Testing a trial state with one node for a well with exponential walls

A particle on the line has H = −d²/dx² + V with V = 2e^(−3x) + 4e^(2x) (ħ²/2m = 1). E₀ < E₁ < … are its levels. Put y = e^(−x) > 0, so that y′ = −y and V = 2y³ + 4/y². The state ψ = (y − 5/4)φ with φ = y⁵ e^(−5y) has as many nodes as the eigenfunction of E₁, and mean energy C. Prove or refute the claim E₁ ≤ C.

Bounds are rounded outwards (lower ones down, upper ones up), and C is rounded towards E₁. Gaps and percentages come from the rounded numbers as printed.

The variational principle covers the trial state only if it is orthogonal to the exact lowest state. Here ψ′/φ = 5y² − 49y/4 + 25/4. Averaging over the normalized φ², ⟨yⁿ⁺¹⟩/⟨yⁿ⟩ = (n + 10)/10, so ⟨1/y²⟩ = 25/18, ⟨1/y⟩ = 10/9, ⟨y⟩ = 1, ⟨y²⟩ = 11/10, ⟨y³⟩ = 33/25, ⟨y⁴⟩ = 429/250 and ⟨y⁵⟩ = 3003/1250. Then
  norm = ⟨y² − 5y/2 + 25/16⟩ = 11/10 − 5/2 + 25/16 = 13/80
  kinetic = ⟨25y⁴ − 245y³/2 + 3401y²/16 − 1225y/8 + 625/16⟩ = 429/10 − 1617/10 + 37411/160 − 1225/8 + 625/16 = 153/160
  potential = ⟨2y⁵ − 5y⁴ + 25y³/8 + 4 − 10/y + 25/(4y²)⟩ = 3003/625 − 429/50 + 33/8 + 4 − 100/9 + 625/72 = 43183/22500
so C = (153/160 + 43183/22500)/(13/80) < 17.70.

Let ξ = P exp(−∫W dx) have one node. States that vanish at ξ's node form a subspace of codimension one, on which Barta's argument works on each side, so E₁ ≥ inf U with U = Hξ/ξ = V + W′ − W² + (2WP′ − P″)/P. W is chosen to cancel the pole, and primes mean d/dx. Take P = y − 1 and W = −3y + 2/3 + 11/(6y). Then
  2WP′ − P″ = 6y² − 7y/3 − 11/3 = (6y + 11/3)(y − 1)
  V + W′ − W² = 2y³ − 9y² + 7y + 95/9 − 11/(18y) + 23/(36y²)
  U = 2y³ − 9y² + 13y + 128/9 − 11/(18y) + 23/(36y²)
  y²(U − 319/16) = 2y⁵ − 9y⁴ + 13y³ − 823y²/144 − 11y/18 + 23/36 = (y − 7/12)²[2y(y − 9/5)² + (8/15)(y − 11/6)² + 31y/1800 + 8/135] + 41y/10368 + 17/1944 ≥ 0
so E₁ ≥ 319/16 > 19.93. That exceeds C, so the claim is false.

A second Ritz value is always an upper bound. Take φ = y⁵ e^(−5y) and the orthogonal χ = (y − 1)φ. Matrix elements are taken as (g, Hh) = ∫(g′h′ + Vgh). Averaging over the normalized φ², ⟨yⁿ⁺¹⟩/⟨yⁿ⟩ = (n + 10)/10, so ⟨1/y²⟩ = 25/18, ⟨1/y⟩ = 10/9, ⟨y⟩ = 1, ⟨y²⟩ = 11/10, ⟨y³⟩ = 33/25, ⟨y⁴⟩ = 429/250 and ⟨y⁵⟩ = 3003/1250. Then
  (φ, Hφ) = ⟨2y³ + 25y² − 50y + 25 + 4/y²⟩ = 66/25 + 55/2 − 50 + 25 + 50/9 = 4813/450
  (φ, Hχ) = ⟨2y⁴ + 23y³ − 80y² + 80y − 25 + 4/y − 4/y²⟩ = 429/125 + 759/25 − 88 + 80 − 25 + 40/9 − 50/9 = −359/1125
  (χ, Hχ) = ⟨2y⁵ + 21y⁴ − 108y³ + 171y² − 110y + 29 − 8/y + 4/y²⟩ = 3003/625 + 9009/250 − 3564/25 + 1881/10 − 110 + 29 − 80/9 + 50/9 = 3839/1875
  ‖χ‖² = ⟨y² − 2y + 1⟩ = 11/10 − 2 + 1 = 1/10
The Ritz values solve (E − 4813/450)(E − 7678/375) = 257762/253125, so E₀ ≤ 70133/4500 − √((22003/4500)² + 257762/253125) < 10.60 and E₁ ≤ 70133/4500 + √((22003/4500)² + 257762/253125) < 20.58.

So 19.93 ≤ E₁ ≤ 20.58, a gap of 6.7% of the spacing E₁ − E₀ (9.65). Numerically (uncertified) E₁ ≈ 20.151. On the same scale the lower bound misses it by 2.3%, and the upper by 4.4%.